Choosing operators to bound an observable: the valence electrons of the sulfonium ion with its S–H2, S–H3 and S–H4 bonds stretched to 2.50 Å

The sulfonium ion (H₃S⁺, SMILES [SH3+]), with its S–H2, S–H3 and S–H4 bonds stretched from 1.36 to 2.50 Å. We keep 8 electrons in 7 atom-centred combinations of RHF/6-31G* orbitals, and freeze the other 10. They are 1 = s(S), 2 = p(S→H2), 3 = s(H2), 4 = p(S→H3), 5 = s(H3), 6 = p(S→H4), 7 = s(H4).

Let a_p and b_p remove an up and a down electron from orbital p, and E_pq = a_p†a_q + b_p†b_q. Then H = Σ h_pq E_pq + ½ Σ (pq|rs) (E_pq E_rs − δ_qr E_ps) is defined by these rounded integrals, with h_pq = h_qp and (pq|rs) = (qp|rs) = (rs|pq). Any others are set to zero. That can drop small repulsion integrals, apart from their mean field, which we add to h. With that and the rounding, this H is only a model of the active space. Energies are in millihartree.
h11 = −3695, h22 = −3179, h33 = −2045, h44 = −3179, h55 = −2045, h66 = −3179, h77 = −2045, h12 = −109, h13 = −20, h14 = −109, h15 = −20, h16 = −109, h17 = −20, h23 = −24, h24 = −16, h25 = −4, h26 = −16, h27 = −4, h34 = −4, h35 = −2, h36 = −4, h37 = −2, h45 = −24, h46 = −16, h47 = −4, h56 = −4, h57 = −2, h67 = −24
(11|11) = 551, (11|22) = 471, (11|33) = 201, (11|44) = 471, (11|55) = 201, (11|66) = 471, (11|77) = 201, (22|22) = 483, (22|33) = 241, (22|44) = 423, (22|55) = 202, (22|66) = 423, (22|77) = 202, (33|33) = 675, (33|44) = 202, (33|55) = 145, (33|66) = 202, (33|77) = 145, (44|44) = 483, (44|55) = 241, (44|66) = 423, (44|77) = 202, (55|55) = 675, (55|66) = 202, (55|77) = 145, (66|66) = 483, (66|77) = 241, (77|77) = 675
(12|12) = 94, (14|14) = 94, (16|16) = 94, (23|23) = 4, (24|24) = 29, (26|26) = 29, (45|45) = 4, (46|46) = 29, (67|67) = 4
(11|12) = −19, (11|14) = −19, (11|16) = −19, (11|23) = −12, (11|24) = −5, (11|26) = −5, (11|45) = −12, (11|46) = −5, (11|67) = −12, (22|12) = 30, (22|14) = 5, (22|16) = 5, (22|23) = −5, (22|24) = 4, (22|26) = 4, (22|45) = −8, (22|67) = −8, (33|12) = 40, (33|13) = −9, (33|23) = −7, (33|24) = 5, (33|25) = 2, (33|26) = 5, (33|27) = 2, (33|35) = −2, (33|37) = −2, (44|12) = 5, (44|14) = 30, (44|16) = 5, (44|23) = −8, (44|24) = 4, (44|45) = −5, (44|46) = 4, (44|67) = −8, (55|14) = 40, (55|15) = −9, (55|24) = 5, (55|34) = 2, (55|35) = −2, (55|45) = −7, (55|46) = 5, (55|47) = 2, (55|57) = −2, (66|12) = 5, (66|14) = 5, (66|16) = 30, (66|23) = −8, (66|26) = 4, (66|45) = −8, (66|46) = 4, (66|67) = −5, (77|16) = 40, (77|17) = −9, (77|26) = 5, (77|36) = 2, (77|37) = −2, (77|46) = 5, (77|56) = 2, (77|57) = −2, (77|67) = −7
(12|13) = −6, (12|14) = −5, (12|16) = −5, (12|23) = 7, (12|24) = 8, (12|26) = 8, (14|15) = −6, (14|16) = −5, (14|24) = 8, (14|45) = 7, (14|46) = 8, (16|17) = −6, (16|26) = 8, (16|46) = 8, (16|67) = 7

E₀ is the lowest energy of this finite-basis H for 8 electrons with total spin 0. ⟨H⟩ is linear in the moments γ_pq = ⟨E_pq⟩ and Γ(pq|rs) = ⟨E_pq E_rs⟩ − δ_qr γ_ps, the spin-free one- and two-electron reduced density matrices (RDMs). As H is real, we can take the state to be real, with γ_pq = γ_qp and Γ(pq|rs) = Γ(rs|pq) = Γ(qp|sr). Minimizing ⟨H⟩ over all values of the moments that meet a chosen set of necessary conditions is a semidefinite program, and gives a lower bound (the variational 2-RDM method, or bootstrap).

Our operators are the excitations E_pq, the triplet excitations M_pq = √6 b_p†a_q, the singlet pairs S_pq = b_q a_p + b_p a_q, the triplet pairs T_pq = √6 a_q a_p, the hole pairs S† and T†, and c_p = √2 a_p and c†. The square roots only clear fractions. Averaging a state over all directions of its spin leaves γ and Γ unchanged, so we always do so, for trial states too. Then γ and Γ determine the averages of our operators' products. Normal ordering gives
⟨E_pq†E_rs⟩ = δ_pr γ_qs + Γ(qp|rs)
⟨S_pq†S_rs⟩ = Γ(pr|qs) + Γ(ps|qr)

The N-representability conditions that we impose are:
- Sum rules, two for the number of electrons and one for the total spin: Σ γ_pp = 8, Σ_r Γ(pq|rr) = 7γ_pq and Σ_r Γ(pr|rq) = −2γ_pq.
- Box bounds: 0 ≤ γ_pp ≤ 2, 0 ≤ Γ(pp|qq) ≤ 4, and any other γ is within ±1 and Γ within ±2.
- ⟨A†A⟩ ≥ 0 for each single operator A above.
- The square O†O has ⟨O†O⟩ ≥ 0 for every real combination O of the operators in a chosen basis, so that their moment matrix ⟨A†B⟩ is positive semidefinite. It has a block for each type of operator, and the constant 1 counts as type E. Complete blocks give the P (S, T), Q (S†, T†) and G (E, M) conditions.

This H is small enough to diagonalize, so we do that first. To make a trial state, we take the main kets of the exact lowest state, and optimize and round their amplitudes. This trial state, which we don't normalize, gives an upper bound. In its kets, pq creates the singlet pair a_p†b_q† + a_q†b_p†, and pp creates a_p†b_p†.
ψ = 20|11 22 45 67⟩ + 20|11 23 44 67⟩ + 20|11 23 45 66⟩ + 20|11 23 45 67⟩ + 11|11 22 44 67⟩ + 11|11 22 45 66⟩ + 11|11 23 44 66⟩ + 6|11 22 44 66⟩ + 4|11 22 44 77⟩ + 4|11 22 45 77⟩ + 4|11 22 55 66⟩ + 4|11 22 55 67⟩ + 4|11 23 44 77⟩ + 4|11 23 45 77⟩ + 4|11 23 55 66⟩ + 4|11 23 55 67⟩ + 4|11 25 36 47⟩ + 4|11 27 34 56⟩ + 4|11 33 44 66⟩ + 4|11 33 44 67⟩ + 4|11 33 45 66⟩ + 4|11 33 45 67⟩ + 3|11 22 46 57⟩ + 3|11 24 35 66⟩ + 3|11 26 37 44⟩ − |13 22 44 67⟩ − |13 22 45 66⟩ − |13 22 45 67⟩ − |15 22 44 67⟩ − |15 23 44 66⟩ − |15 23 44 67⟩ − |17 22 45 66⟩ − |17 23 44 66⟩ − |17 23 45 66⟩
Its energy is U ≈ −15362.856, and its correlation energy, counted from the determinant of its most occupied natural orbitals, is 185. The orbitals hold 1.99, 1.20, 0.80, 1.20, 0.80, 1.20 and 0.80 electrons, each rounded separately. By the gap we mean U minus the lower bound, and by a gain or loss a rise or fall of the lower bound. We also solve with complete blocks beforehand, and use that bound and E₀ to judge our progress and decide when to stop.

We want to bound X = γ44 in the lowest state with this number and spin. It is the number of electrons in orbital 4, and is 1.20 in ψ. That lowest state has ⟨H⟩ ≤ U, so we add that to the conditions, and find the least and the greatest X that they allow. We start from 105 operators, add 8 by a greedy search for the energy's bound, and drop 24 that add little to it. That gives this basis:
Block E: E12, E14, E22, E33, E44, E55, E66, E77
Block M: all but M11
Block S: S23, S33, S45, S55, S67, S77
Block S†: all but S37†

We first find the interval that complete blocks allow, so that we can stop if ours gets nearly as narrow. At each step we look for single operators or groups of up to three that would rule out the solution at either end, and shortlist them by cheap estimates that use ψ. We try each candidate by solving for both ends again, and keep the one that narrows the interval most per operator. Those that we show or work through are picked afterwards: the winner, the best for each end and for the energy, and a sample that favours the better ones. We give each with the lowest eigenvalue that its block would have at each end's solution, and with what it would gain for the energy's own lower bound. The ends are rounded outwards, and their rises and falls follow from the rounded ends. Choices are made before rounding, and ties or very near ties are broken arbitrarily. Gains, losses and computed bounds follow from the rounded gaps, so a very small gain or loss shows as zero. Moments, matrix entries, weights and other diagnostics are each rounded from unrounded values, so they can disagree in the last digits, or show as zero when small. Numbers are computed in floating point unless they are called proved. Proved bounds are also rounded outwards, and the proof rounds U up. By the minimizer we mean the optimal moments, taken near their analytic centre if they aren't unique.

Step 1. Now 0.34 ≤ X ≤ 1.98, and the gap is 105.4. We try 27 candidates, and show 7.
The solution with the least X has Γ(55|66) = 1.464 (0.98 in ψ), Γ(23|55) = 0.18 (0.56 in ψ; coefficient 0 in ⟨H⟩), Γ(23|66) = 1.19 (0.83 in ψ; coefficient −16 in ⟨H⟩, counting every term with this moment), γ22 = 1.50, γ55 = 0.94, γ66 = 1.50, Γ(23|32) = −0.01, Γ(55|55) = 0.01 and Γ(66|66) = 1.07. For O = E55 − 0.8 E66 + 0.5 E32,
⟨O†O⟩ = [γ55 + Γ(55|55)] + 0.64[γ66 + Γ(66|66)] + 0.25[γ22 + Γ(23|32)] − 1.6Γ(55|66) + Γ(23|55) − 0.8Γ(23|66) = 0.950 + 1.645 + 0.373 − 2.342 + 0.180 − 0.952 = −0.146, against 0.68 in ψ.
add | eigenvalue at the least X | at the greatest | rise of the least X | fall of the greatest | gain for the energy
E16 | −0.53 | −0.86 | 0.07 | 0.09 | 17.1
E32 | −0.21 | −0.086 | 0.02 | 0.00 | 8.4
E45 | −0.19 | −0.11 | 0.05 | 0.00 | 21.2
E61 | −0.39 | −0.48 | 0.05 | 0.04 | 11.3
E67 | −0.52 | −0.30 | 0.04 | 0.01 | 14.5
S35 | −0.035 | −0.19 | 0.00 | 0.00 | 0.0
T16†, T17†, T67† | −1.0 | −1.1 | 0.07 | 0.06 | 15.8
We keep E16, which moves an electron from p(S→H4) to s(S).

Step 2. Now 0.417 ≤ X ≤ 1.885, and the gap is 88.3. We try 30 candidates, and show 7.
The solution with the greatest X has Γ(26|55) = 0.36 (0.00 in ψ; coefficient 0 in ⟨H⟩), Γ(26|33) = −0.29 (0.00 in ψ; coefficient 10 in ⟨H⟩), γ22 = 0.92 (1.20 in ψ), γ33 = 0.82, γ55 = 0.74, Γ(26|62) = −0.68, Γ(33|33) = 0.02, Γ(33|55) = 0.51 and Γ(55|55) = 0.01. For O = E62 − 0.7 E55 + 0.6 E33,
⟨O†O⟩ = [γ22 + Γ(26|62)] + 0.49[γ55 + Γ(55|55)] + 0.36[γ33 + Γ(33|33)] − 1.4Γ(26|55) + 1.2Γ(26|33) − 0.84Γ(33|55) = 0.24 + 0.37 + 0.30 − 0.50 − 0.35 − 0.43 = −0.37, against 0.53 in ψ.
add | at the least | at the greatest | rise | fall | energy
E13 | −0.063 | −0.095 | 0.003 | 0.004 | 0.8
E23 | −0.48 | −0.40 | 0.074 | 0.054 | 19.3
E26, E45, E62 | −0.24 | −0.68 | 0.059 | 0.031 | 20.8
E45 | −0.24 | −0.24 | 0.057 | 0.020 | 20.3
E62 | −0.019 | −0.34 | 0.001 | 0.010 | 0.3
S26 | −0.0012 | −0.11 | 0.000 | 0.001 | 0.0
T25, T45, T56 | −0.43 | −0.017 | 0.006 | 0.000 | 0.0
We keep E23, which moves an electron from s(H2) to p(S→H2).

Step 3. Now 0.491 ≤ X ≤ 1.831, and the gap is 69.0. We try 27 candidates, and show 10.
The solution with the least X has Γ(22|67) = 1.24 (0.83 in ψ; coefficient −16 in ⟨H⟩) and Γ(33|67) = −0.02 (0.56 in ψ; coefficient 0 in ⟨H⟩). For A = E22, B = E67, C = E77 and D = E33,
⟨A†A⟩ = γ22 + Γ(22|22) = 2.46
⟨A†B⟩ = Γ(22|67) = 1.24, ⟨B†B⟩ = γ77 + Γ(67|76) = 1.09
⟨A†C⟩ = Γ(22|77) = 1.34, ⟨B†C⟩ = Γ(67|77) = 0.13, ⟨C†C⟩ = γ77 + Γ(77|77) = 0.89
⟨A†D⟩ = Γ(22|33) = 1.17, ⟨B†D⟩ = Γ(33|67) = −0.02, ⟨C†D⟩ = Γ(33|77) = 0.69, ⟨D†D⟩ = γ33 + Γ(33|33) = 0.92
So O = A − 0.9B − 0.7C − 0.6D has ⟨O†O⟩ = −0.68, against 1.1 in ψ.
add | at the least | at the greatest | rise | fall | energy
E11 | −0.064 | −0.10 | 0.028 | 0.022 | 2.2
E24 | −0.59 | −0.018 | 0.019 | 0.001 | 0.3
E26 | −0.040 | −0.27 | 0.001 | 0.008 | 0.4
E32 | −0.063 | −0.10 | 0.016 | 0.017 | 3.4
E42 | −0.28 | −0.10 | 0.019 | 0.002 | 0.4
E45 | −0.24 | −0.29 | 0.070 | 0.035 | 17.9
E62, E63 | −0.062 | −0.46 | 0.003 | 0.024 | 0.5
E67 | −0.46 | −0.38 | 0.079 | 0.079 | 18.6
S46 | −0.081 | −0.0050 | 0.003 | 0.001 | 0.0
T25, T45, T56 | −0.56 | 0.27 | 0.011 | 0.000 | 0.0
We keep E67, which moves an electron from s(H4) to p(S→H4).

Step 4. Now 0.570 ≤ X ≤ 1.752, and the gap is 50.4. We try 26 candidates, and show 8.
The solution with the least X has Γ(22|55) = 1.40 (0.98 in ψ) and Γ(55|66) = 1.40 (0.98 in ψ). For A = E55, B = E22, C = E45 and D = E66,
⟨A†A⟩ = γ55 + Γ(55|55) = 0.96
⟨A†B⟩ = Γ(22|55) = 1.40, ⟨B†B⟩ = γ22 + Γ(22|22) = 2.25
⟨A†C⟩ = Γ(45|55) = 0.10, ⟨B†C⟩ = Γ(22|45) = 0.79, ⟨C†C⟩ = γ55 + Γ(45|54) = 1.35
⟨A†D⟩ = Γ(55|66) = 1.40, ⟨B†D⟩ = Γ(22|66) = 1.97, ⟨C†D⟩ = Γ(45|66) = 0.79, ⟨D†D⟩ = γ66 + Γ(66|66) = 2.25
So O = A − 0.4B + 0.4C − 0.4D has ⟨O†O⟩ = −0.14, against 0.066 in ψ.
add | at the least | at the greatest | rise | fall | energy
E13 | −0.11 | −0.15 | 0.005 | 0.005 | 0.8
E26 | −0.14 | −0.29 | 0.003 | 0.011 | 0.9
E45 | −0.24 | −0.25 | 0.079 | 0.054 | 13.4
E62 | −0.14 | −0.29 | 0.003 | 0.011 | 0.9
E73 | −0.24 | −0.11 | 0.004 | 0.003 | 0.4
E76 | −0.073 | −0.069 | 0.015 | 0.013 | 2.2
T25, T45, T56 | −0.62 | 0.58 | 0.017 | 0.000 | 0.0
T14†, T45†, T47† | −0.0030 | −0.23 | 0.000 | 0.008 | 1.0
We keep E45, which moves an electron from s(H3) to p(S→H3).

Step 5. Now 0.649 ≤ X ≤ 1.698, and the gap is 37.0. We try 25 candidates, and show 11.
The solution with the greatest X has Γ(11|33) = 1.716 (1.60 in ψ), Γ(11|11) = 1.856 (1.99 in ψ), γ11 = 1.911, γ33 = 0.868, Γ(11|23) = 1.243, Γ(23|32) = 0.62, Γ(23|33) = 0.151 and Γ(33|33) = 0.035. For O = E33 − 0.6 E11 + 0.4 E23,
⟨O†O⟩ = [γ33 + Γ(33|33)] + 0.36[γ11 + Γ(11|11)] + 0.16[γ33 + Γ(23|32)] − 1.2Γ(11|33) + 0.8Γ(23|33) − 0.48Γ(11|23) = 0.903 + 1.356 + 0.238 − 2.059 + 0.121 − 0.597 = −0.038, against 0.035 in ψ.
add | at the least | at the greatest | rise | fall | energy
1 | −0.016 | −0.022 | 0.040 | 0.049 | 4.2
E11 | −0.082 | −0.12 | 0.040 | 0.049 | 4.2
E17 | −0.12 | −0.16 | 0.006 | 0.007 | 0.8
E26, E62 | −0.35 | −0.44 | 0.011 | 0.014 | 0.9
E37 | −0.24 | −0.18 | 0.005 | 0.003 | 0.5
E46 | −0.21 | −0.20 | 0.017 | 0.008 | 0.9
E62 | −0.22 | −0.28 | 0.009 | 0.012 | 0.7
E73 | −0.24 | −0.18 | 0.005 | 0.003 | 0.5
S35 | −0.23 | −0.16 | 0.006 | 0.003 | 0.6
S37† | −0.25 | −0.15 | 0.013 | 0.005 | 0.7
T23†, T67† | −0.30 | 0.55 | 0.001 | 0.000 | 0.0
We keep the constant.

Step 6. Now 0.689 ≤ X ≤ 1.649, and the gap is 32.8. We try 24 candidates, and show 7.
The solution with the least X has γ44 = 0.69 (1.20 in ψ), Γ(24|46) = −0.28 (0.00 in ψ; coefficient 0 in ⟨H⟩), γ66 = 1.34, Γ(24|42) = −0.69, Γ(24|64) = 0.01, Γ(46|46) = −0.09 and Γ(46|64) = −0.69. For O = E24 + E64 + 0.1 E46,
⟨O†O⟩ = [γ44 + Γ(24|42)] + [γ44 + Γ(46|64)] + 0.01[γ66 + Γ(46|64)] + 2Γ(24|46) + 0.2Γ(24|64) + 0.2Γ(46|46) = 0.00 + 0.00 + 0.01 − 0.56 + 0.00 − 0.02 = −0.57, against 0.70 in ψ.
add | at the least | at the greatest | rise | fall | energy
E24, E42, E64 | −0.74 | −0.25 | 0.052 | 0.018 | 1.8
E24, E46, E64 | −0.74 | −0.25 | 0.052 | 0.018 | 1.8
E42, E46, E73 | −0.46 | −0.36 | 0.047 | 0.020 | 2.1
E54 | −0.050 | −0.041 | 0.022 | 0.013 | 1.9
E76 | −0.052 | −0.054 | 0.014 | 0.015 | 1.8
S37† | −0.27 | −0.16 | 0.017 | 0.006 | 1.0
T45, T56 | −0.25 | 0.60 | 0.008 | 0.000 | 0.0
We keep E54, which moves an electron from p(S→H3) to s(H3).

Step 7. Now 0.711 ≤ X ≤ 1.636, and the gap is 30.9. We try 24 candidates, and show 10.
The solution with the least X has γ44 = 0.71 (1.20 in ψ), Γ(24|46) = −0.27 (0.00 in ψ; coefficient 0 in ⟨H⟩), Γ(24|55) = −0.34 (0.00 in ψ; coefficient 10 in ⟨H⟩), γ55 = 0.93, Γ(24|42) = −0.71, Γ(46|55) = −0.34, Γ(46|64) = −0.71 and Γ(55|55) = 0.04. For O = E24 + E64 + 0.5 E55,
⟨O†O⟩ = [γ44 + Γ(24|42)] + [γ44 + Γ(46|64)] + 0.25[γ55 + Γ(55|55)] + 2Γ(24|46) + Γ(24|55) + Γ(46|55) = 0.00 + 0.00 + 0.24 − 0.54 − 0.34 − 0.34 = −0.98, against 0.90 in ψ.
add | at the least | at the greatest | rise | fall | energy
E24 | −0.45 | −0.083 | 0.021 | 0.009 | 0.6
E24, E42, E64 | −0.75 | −0.26 | 0.048 | 0.021 | 1.5
E24, E64 | −0.68 | −0.12 | 0.046 | 0.019 | 1.3
E26 | −0.22 | −0.33 | 0.011 | 0.014 | 0.7
E42 | −0.26 | −0.21 | 0.020 | 0.008 | 0.7
E57 | −0.081 | −0.066 | 0.006 | 0.002 | 0.4
S35 | −0.26 | −0.24 | 0.009 | 0.005 | 0.6
S57 | −0.26 | −0.24 | 0.009 | 0.005 | 0.6
T25, T45, T56 | −0.45 | 0.32 | 0.018 | 0.000 | 0.0
T14†, T25†, T45† | −0.000078 | −0.22 | 0.000 | 0.009 | 0.3
We keep E24 and E64.

Step 8. Now 0.757 ≤ X ≤ 1.617, and the gap is 29.61. We try 28 candidates, and show 8.
The solution with the least X has γ44 = 0.758 (1.20 in ψ), γ45 = 0.50, γ55 = 0.93, Γ(46|64) = −0.753, Γ(46|65) = −0.27 and Γ(56|65) = −0.30. For O = E64 − 0.3 E65,
⟨O†O⟩ = [γ44 + Γ(46|64)] + 0.09[γ55 + Γ(56|65)] − 0.6[γ45 + Γ(46|65)] = 0.005 + 0.057 − 0.138 = −0.076, against 0.19 in ψ.
add | at the least | at the greatest | rise | fall | energy
E34 | −0.10 | −0.037 | 0.006 | 0.004 | 0.44
E35 | −0.20 | −0.11 | 0.014 | 0.004 | 0.94
E62 | −0.12 | −0.33 | 0.006 | 0.015 | 0.64
E65 | −0.11 | −0.081 | 0.008 | 0.003 | 0.16
E75 | −0.20 | −0.11 | 0.014 | 0.004 | 0.94
S22 | −0.020 | −0.16 | 0.004 | 0.008 | 0.05
S44 | −0.20 | −0.036 | 0.013 | 0.009 | 0.01
S37† | −0.16 | −0.17 | 0.011 | 0.008 | 0.54
We keep S44, which takes a singlet pair from p(S→H3).

Step 9. Now 0.770 ≤ X ≤ 1.608, and the gap is 29.60. We try 27 candidates, and show 9.
The solution with the greatest X has Γ(35|55) = 0.15 (0.00 in ψ; coefficient −4 in ⟨H⟩), Γ(33|55) = 0.55, Γ(35|53) = −0.34 and Γ(55|55) = 0.01. For O = S55 − 0.7 S35,
⟨O†O⟩ = 2Γ(55|55) + 0.49[Γ(33|55) + Γ(35|53)] − 2.8Γ(35|55) = 0.02 + 0.10 − 0.42 = −0.30, against 0.14 in ψ.
add | at the least | at the greatest | rise | fall | energy
E15 | −0.050 | −0.066 | 0.003 | 0.005 | 0.31
E25 | −0.089 | −0.071 | 0.006 | 0.002 | 0.16
E26 | −0.11 | −0.30 | 0.006 | 0.013 | 0.63
E37, E73 | −0.24 | −0.12 | 0.009 | 0.004 | 0.58
E43 | −0.064 | −0.064 | 0.003 | 0.002 | 0.34
E43, E73 | −0.21 | −0.15 | 0.009 | 0.004 | 0.74
E47 | −0.064 | −0.064 | 0.003 | 0.002 | 0.34
E75 | −0.20 | −0.11 | 0.013 | 0.003 | 0.97
S35 | −0.19 | −0.23 | 0.006 | 0.004 | 0.56
We keep E26, which moves an electron from p(S→H4) to p(S→H2).

Step 10. Now 0.776 ≤ X ≤ 1.595, and the gap is 28.97. We try 26 candidates, and show 7.
The solution with the least X has γ44 = 0.78 (1.20 in ψ), γ55 = 0.94, Γ(24|42) = −0.77, Γ(24|53) = −0.33 and Γ(35|53) = −0.55. For O = E24 + 0.6 E35,
⟨O†O⟩ = [γ44 + Γ(24|42)] + 0.36[γ55 + Γ(35|53)] + 1.2Γ(24|53) = 0.01 + 0.14 − 0.40 = −0.25, against 0.16 in ψ.
add | at the least | at the greatest | rise | fall | energy
E27 | −0.11 | −0.14 | 0.002 | 0.007 | 0.13
E34 | −0.090 | −0.041 | 0.005 | 0.003 | 0.42
E35 | −0.23 | −0.12 | 0.014 | 0.003 | 1.01
E65 | −0.078 | −0.089 | 0.005 | 0.003 | 0.19
E75 | −0.22 | −0.12 | 0.014 | 0.003 | 1.01
S35 | −0.22 | −0.21 | 0.006 | 0.003 | 0.58
S37, S57 | −0.32 | −0.25 | 0.012 | 0.004 | 0.90
We keep E35, which moves an electron from s(H3) to s(H2).

Step 11. Now 0.790 ≤ X ≤ 1.592, and the gap is 27.96. We try 26 candidates, and show 8.
The solution with the greatest X has Γ(35|55) = 0.069 (0.00 in ψ; coefficient −4 in ⟨H⟩), Γ(33|55) = 0.52, Γ(35|53) = −0.35 and Γ(55|55) = 0.015. For O = S55 − 0.6 S35,
⟨O†O⟩ = 2Γ(55|55) + 0.36[Γ(33|55) + Γ(35|53)] − 2.4Γ(35|55) = 0.030 + 0.061 − 0.166 = −0.075, against 0.12 in ψ.
add | at the least | at the greatest | rise | fall | energy
E25, E75 | −0.30 | −0.22 | 0.021 | 0.006 | 1.21
E32 | −0.056 | −0.046 | 0.012 | 0.010 | 1.76
E37 | −0.091 | −0.20 | 0.005 | 0.006 | 0.31
E75 | −0.26 | −0.13 | 0.019 | 0.003 | 1.01
S22, S66 | −0.11 | −0.30 | 0.012 | 0.014 | 0.11
S35 | −0.076 | −0.086 | 0.004 | 0.002 | 0.29
T45, T57 | −0.12 | 0.67 | 0.003 | 0.000 | 0.00
T14†, T45† | 0.013 | −0.15 | 0.000 | 0.008 | 0.09
We keep E32, which moves an electron from p(S→H2) to s(H2).

Step 12. Now 0.802 ≤ X ≤ 1.582, and the gap is 26.20. We try 26 candidates, and show 8.
The solution with the least X has γ44 = 0.80 (1.20 in ψ), Γ(46|75) = −0.37 (−0.26 in ψ; coefficient 0 in ⟨H⟩), γ55 = 0.93, Γ(46|64) = −0.79 and Γ(57|75) = −0.57. For O = E64 + 0.6 E75,
⟨O†O⟩ = [γ44 + Γ(46|64)] + 0.36[γ55 + Γ(57|75)] + 1.2Γ(46|75) = 0.01 + 0.13 − 0.44 = −0.30, against 0.16 in ψ.
add | at the least | at the greatest | rise | fall | energy
E36, E37, E47 | −0.23 | −0.34 | 0.011 | 0.018 | 1.64
E37 | −0.14 | −0.32 | 0.005 | 0.014 | 1.14
E47 | −0.071 | −0.035 | 0.003 | 0.002 | 0.22
E75 | −0.27 | −0.13 | 0.021 | 0.004 | 1.09
S22, S66 | −0.11 | −0.25 | 0.013 | 0.011 | 0.12
S66 | −0.074 | −0.14 | 0.007 | 0.006 | 0.09
S37† | −0.14 | −0.13 | 0.009 | 0.006 | 0.65
T14†, T45† | 0.014 | −0.15 | 0.000 | 0.008 | 0.07
We keep E75, which moves an electron from s(H3) to s(H4).

Step 13. Now 0.823 ≤ X ≤ 1.578, and the gap is 25.11. We try 28 candidates, and show 6.
The solution with the least X has Γ(44|44) = 0.084 (0.42 in ψ), Γ(11|44) = 1.60, Γ(14|41) = −0.79, Γ(14|44) = 0.063, Γ(14|45) = −0.06, Γ(15|44) = 0.01, Γ(44|45) = 0.231, Γ(44|55) = 0.64 and Γ(45|54) = 0.64. For O = S44 − 0.4 S45 − 0.2 S14,
⟨O†O⟩ = 2Γ(44|44) + 0.16[Γ(44|55) + Γ(45|54)] + 0.04[Γ(11|44) + Γ(14|41)] − 1.6Γ(44|45) − 0.8Γ(14|44) + 0.16[Γ(14|45) + Γ(15|44)] = 0.168 + 0.205 + 0.032 − 0.370 − 0.050 − 0.008 = −0.023, against 0.22 in ψ.
add | at the least | at the greatest | rise | fall | energy
E15 | −0.049 | −0.076 | 0.002 | 0.006 | 0.47
E76 | −0.050 | −0.061 | 0.010 | 0.009 | 1.19
E37 | −0.16 | −0.33 | 0.005 | 0.014 | 1.39
E47 | −0.066 | −0.025 | 0.002 | 0.001 | 0.08
S14 | −0.025 | −0.0031 | 0.004 | 0.002 | 0.32
T25†, T34†, T45† | 0.45 | −0.17 | 0.000 | 0.002 | 0.00
We keep E76, which moves an electron from p(S→H4) to s(H4).

Step 14. Now 0.833 ≤ X ≤ 1.569, and the gap is 23.92. We try 27 candidates, and show 7.
The solution with the least X has Γ(26|62) = −1.04 (−0.85 in ψ; coefficient 29 in ⟨H⟩) and Γ(37|74) = −0.17 (0.00 in ψ; coefficient 0 in ⟨H⟩). For A = E37, B = E26, C = E46 and D = E47,
⟨A†A⟩ = γ77 + Γ(37|73) = 0.339
⟨A†B⟩ = Γ(26|73) = −0.303, ⟨B†B⟩ = γ66 + Γ(26|62) = 0.256
⟨A†C⟩ = Γ(37|64) = 0.070, ⟨B†C⟩ = Γ(26|64) = −0.01, ⟨C†C⟩ = γ66 + Γ(46|64) = 0.55
⟨A†D⟩ = Γ(37|74) = −0.175, ⟨B†D⟩ = Γ(26|74) = 0.03, ⟨C†D⟩ = γ67 + Γ(46|74) = 0.46, ⟨D†D⟩ = γ77 + Γ(47|74) = 0.78
So O = A + 0.9B − 0.4C + 0.4D has ⟨O†O⟩ = −0.10, against 0.19 in ψ.
add | at the least | at the greatest | rise | fall | energy
E37 | −0.17 | −0.35 | 0.005 | 0.018 | 1.87
E37, E46, E47 | −0.28 | −0.36 | 0.013 | 0.020 | 2.14
E37, E47, E73 | −0.28 | −0.36 | 0.011 | 0.020 | 2.10
E62 | −0.029 | −0.10 | 0.003 | 0.003 | 0.12
S35 | −0.062 | −0.083 | 0.003 | 0.003 | 0.19
S37† | −0.14 | −0.15 | 0.010 | 0.007 | 0.96
T25†, T34†, T45† | 0.48 | −0.15 | 0.000 | 0.002 | 0.00
We keep E37, which moves an electron from s(H4) to s(H2).

Step 15. Now 0.838 ≤ X ≤ 1.551, and the gap is 22.05. We try 29 candidates, and show 11.
The solution with the greatest X has Γ(15|55) = 0.062 (0.00 in ψ; coefficient −18 in ⟨H⟩), Γ(55|55) = 0.016 (0.030 in ψ), Γ(45|54) = 0.20 (0.72 in ψ; coefficient 4 in ⟨H⟩), Γ(11|55) = 1.28, Γ(14|55) = 0.01, Γ(15|51) = −0.62, Γ(15|54) = −0.05, Γ(44|55) = 0.82 and Γ(45|55) = 0.088. For O = S55 − 0.2 S15 − 0.2 S45,
⟨O†O⟩ = 2Γ(55|55) + 0.04[Γ(11|55) + Γ(15|51)] + 0.04[Γ(44|55) + Γ(45|54)] − 0.8Γ(15|55) − 0.8Γ(45|55) + 0.08[Γ(14|55) + Γ(15|54)] = 0.032 + 0.026 + 0.041 − 0.050 − 0.070 − 0.003 = −0.024, against 0.034 in ψ.
add | at the least | at the greatest | rise | fall | energy
E25 | −0.13 | −0.067 | 0.005 | 0.002 | 0.21
E36 | −0.10 | −0.10 | 0.005 | 0.003 | 0.20
E43 | −0.066 | −0.018 | 0.004 | 0.000 | 0.08
E47 | −0.078 | −0.027 | 0.004 | 0.001 | 0.13
E63 | −0.10 | −0.069 | 0.004 | 0.002 | 0.21
E74 | −0.12 | −0.027 | 0.004 | 0.002 | 0.15
S15 | −0.018 | −0.025 | 0.007 | 0.007 | 0.71
S35 | −0.056 | −0.068 | 0.003 | 0.003 | 0.16
S37† | −0.14 | −0.044 | 0.010 | 0.004 | 0.90
T35, T45 | −0.084 | 0.57 | 0.002 | 0.000 | 0.00
T14†, T45† | 0.018 | −0.14 | 0.000 | 0.008 | 0.11
We keep S15, which takes a singlet pair from s(S) and s(H3).

Step 16. Now 0.845 ≤ X ≤ 1.544, and the gap is 21.34. We try 27 candidates, and show 7.
The solution with the least X has Γ(44|44) = 0.11 (0.42 in ψ). For A = S44, B = S45, C = S66 and D = S67,
⟨A†A⟩ = 2Γ(44|44) = 0.210
⟨A†B⟩ = 2Γ(44|45) = 0.518, ⟨B†B⟩ = Γ(44|55) + Γ(45|54) = 1.31
⟨A†C⟩ = 2Γ(46|46) = −0.123, ⟨B†C⟩ = 2Γ(46|56) = 0.08, ⟨C†C⟩ = 2Γ(66|66) = 1.24
⟨A†D⟩ = 2Γ(46|47) = 0.035, ⟨B†D⟩ = Γ(46|57) + Γ(47|56) = 0.01, ⟨C†D⟩ = 2Γ(66|67) = 1.06, ⟨D†D⟩ = Γ(66|77) + Γ(67|76) = 1.40
So O = A − 0.4B + 0.3C − 0.3D has ⟨O†O⟩ = −0.060, against 0.22 in ψ.
add | at the least | at the greatest | rise | fall | energy
E13 | −0.056 | −0.059 | 0.006 | 0.006 | 0.50
E42, E53 | −0.046 | −0.13 | 0.005 | 0.007 | 0.35
E43 | −0.067 | −0.021 | 0.004 | 0.001 | 0.08
E74 | −0.12 | −0.036 | 0.004 | 0.003 | 0.13
S37 | −0.058 | −0.072 | 0.003 | 0.003 | 0.24
S66 | −0.062 | −0.10 | 0.003 | 0.001 | 0.02
S37† | −0.14 | −0.051 | 0.009 | 0.004 | 0.88
We keep S37†, which puts a singlet pair into s(H2) and s(H4).

Step 17. Now 0.854 ≤ X ≤ 1.540, and the gap is 20.46. We try 27 candidates, and show 5.
The solution with the least X has Γ(44|44) = 0.11 (0.42 in ψ). For A = S44, B = S45 and C = S14,
⟨A†A⟩ = 2Γ(44|44) = 0.218
⟨A†B⟩ = 2Γ(44|45) = 0.529, ⟨B†B⟩ = Γ(44|55) + Γ(45|54) = 1.324
⟨A†C⟩ = 2Γ(14|44) = 0.112, ⟨B†C⟩ = Γ(14|45) + Γ(15|44) = −0.03, ⟨C†C⟩ = Γ(11|44) + Γ(14|41) = 0.84
So O = A − 0.4B − 0.1C has ⟨O†O⟩ = −0.010, against 0.20 in ψ.
add | at the least | at the greatest | rise | fall | energy
E13 | −0.053 | −0.055 | 0.005 | 0.005 | 0.53
E47, E74 | −0.18 | −0.052 | 0.005 | 0.003 | 0.30
E63 | −0.073 | −0.084 | 0.002 | 0.003 | 0.17
E74 | −0.12 | −0.032 | 0.004 | 0.002 | 0.18
S14 | −0.014 | −0.00010 | 0.001 | 0.000 | 0.00
We keep E13, which moves an electron from s(H2) to s(S).

Step 18. Now 0.859 ≤ X ≤ 1.535, and the gap is 19.93. We try 27 candidates, and show 10.
The solution with the least X has γ44 = 0.86 (1.20 in ψ). For A = E24, B = E15 and C = E35,
⟨A†A⟩ = γ44 + Γ(24|42) = 0.095
⟨A†B⟩ = Γ(15|42) = −0.0246, ⟨B†B⟩ = γ55 + Γ(15|51) = 0.023
⟨A†C⟩ = Γ(24|53) = −0.181, ⟨B†C⟩ = Γ(15|53) = 0.011, ⟨C†C⟩ = γ55 + Γ(35|53) = 0.365
So O = A + 0.7B + 0.5C has ⟨O†O⟩ = −0.010, against 0.17 in ψ.
add | at the least | at the greatest | rise | fall | energy
E15 | −0.056 | −0.049 | 0.002 | 0.002 | 0.25
E17 | −0.045 | −0.055 | 0.004 | 0.004 | 0.46
E25 | −0.10 | −0.080 | 0.003 | 0.002 | 0.20
E34 | −0.11 | −0.025 | 0.003 | 0.002 | 0.13
E43 | −0.062 | −0.019 | 0.003 | 0.001 | 0.08
E47 | −0.10 | −0.027 | 0.004 | 0.001 | 0.14
E62, E63, E72 | −0.12 | −0.15 | 0.008 | 0.010 | 0.47
E73 | −0.032 | −0.036 | 0.002 | 0.002 | 0.10
S22 | −0.082 | −0.10 | 0.005 | 0.001 | 0.05
S35 | −0.068 | −0.048 | 0.003 | 0.002 | 0.17
We keep E17, which moves an electron from s(H4) to s(S).

Step 19. Now 0.863 ≤ X ≤ 1.531, and the gap is 19.47. We try 26 candidates, and show 9.
The solution with the greatest X has Γ(13|33) = 0.05 (0.00 in ψ; coefficient −18 in ⟨H⟩) and Γ(23|33) = 0.170 (0.144 in ψ; coefficient −14 in ⟨H⟩). For A = S33, B = S23 and C = S13,
⟨A†A⟩ = 2Γ(33|33) = 0.078
⟨A†B⟩ = 2Γ(23|33) = 0.339, ⟨B†B⟩ = Γ(22|33) + Γ(23|32) = 1.48
⟨A†C⟩ = 2Γ(13|33) = 0.102, ⟨B†C⟩ = Γ(12|33) + Γ(13|32) = −0.06, ⟨C†C⟩ = Γ(11|33) + Γ(13|31) = 0.85
So O = A − 0.2B − 0.1C has ⟨O†O⟩ = −0.013, against 0.011 in ψ.
add | at the least | at the greatest | rise | fall | energy
E25 | −0.10 | −0.058 | 0.004 | 0.002 | 0.13
E36 | −0.081 | −0.093 | 0.004 | 0.003 | 0.11
E46, E47 | −0.14 | −0.046 | 0.008 | 0.002 | 0.13
S13 | −0.011 | −0.015 | 0.005 | 0.007 | 0.46
S22 | −0.086 | −0.091 | 0.006 | 0.002 | 0.05
S35 | −0.068 | −0.050 | 0.004 | 0.002 | 0.15
S57 | −0.070 | −0.055 | 0.003 | 0.002 | 0.16
S66 | −0.080 | −0.092 | 0.005 | 0.001 | 0.05
T14†, T23†, T45† | 0.0088 | −0.13 | 0.000 | 0.006 | 0.09
We keep S13, which takes a singlet pair from s(S) and s(H2).

Step 20. Now 0.868 ≤ X ≤ 1.524, and the gap is 19.01. We try 26 candidates, and show 7.
add | at the least | at the greatest | rise | fall | energy
E15 | −0.048 | −0.029 | 0.002 | 0.001 | 0.17
E36 | −0.081 | −0.088 | 0.004 | 0.002 | 0.11
E46, E57 | −0.044 | −0.12 | 0.004 | 0.006 | 0.28
S17 | −0.011 | −0.016 | 0.004 | 0.007 | 0.43
S22 | −0.087 | −0.093 | 0.006 | 0.001 | 0.08
S22, S66 | −0.13 | −0.24 | 0.010 | 0.004 | 0.17
S35 | −0.064 | −0.053 | 0.003 | 0.002 | 0.16
We keep S17, which takes a singlet pair from s(S) and s(H4).

Step 21. Now 0.872 ≤ X ≤ 1.517, and the gap is 18.58. We try 25 candidates, and show 9.
add | at the least | at the greatest | rise | fall | energy
E27 | −0.072 | −0.071 | 0.003 | 0.003 | 0.12
E42, E53 | −0.057 | −0.15 | 0.004 | 0.006 | 0.26
E73 | −0.051 | −0.048 | 0.003 | 0.002 | 0.12
S14 | −0.016 | −0.00022 | 0.002 | 0.000 | 0.00
S22 | −0.087 | −0.077 | 0.006 | 0.001 | 0.07
S22, S66 | −0.13 | −0.25 | 0.011 | 0.004 | 0.20
S35 | −0.068 | −0.064 | 0.004 | 0.002 | 0.17
S37 | −0.046 | −0.084 | 0.003 | 0.003 | 0.14
S57 | −0.069 | −0.056 | 0.003 | 0.001 | 0.18
We keep S22 and S66.

We have added 23 operators. We stop here to keep the program small. A greedy search for the energy's bound, in which we allow larger groups, would have added the constant, E13, E15, E16, E17, E23, E24, E32, E35, E45, E46, E54, E57, E62, E67, E73, E76, S13, S15, S17 and S37† instead. It takes two more steps, which we undo because they gain less per operator than this search's threshold for a last step, about 1.0% of the gap. For X the threshold was 0.4% of the interval's width, so the comparison isn't on equal terms.
basis | least X | greatest X | energy's gap
chosen for X | 0.88 | 1.52 | 18.38
chosen for the energy | 0.84 | 1.53 | 18.49
complete | 0.94 | 1.46 | 15.14

For a proof, we bound H + fX from below with our basis, where 1/|f| is about the multiplier of the energy condition at each end. The certificates, rounded to rational numbers and verified in exact arithmetic, prove that in every state with this number and spin:
⟨H⟩ + 100X ≥ −15274.6, so ⟨H⟩ ≤ −15362.8 gives X ≥ 0.88.
⟨H⟩ − 110X ≥ −15529.3, so ⟨H⟩ ≤ −15362.8 gives X ≤ 1.52.
So we have proved 0.88 ≤ X ≤ 1.52 in the lowest state of this H with this number and spin. The exact state from our earlier diagonalization has X ≈ 1.18.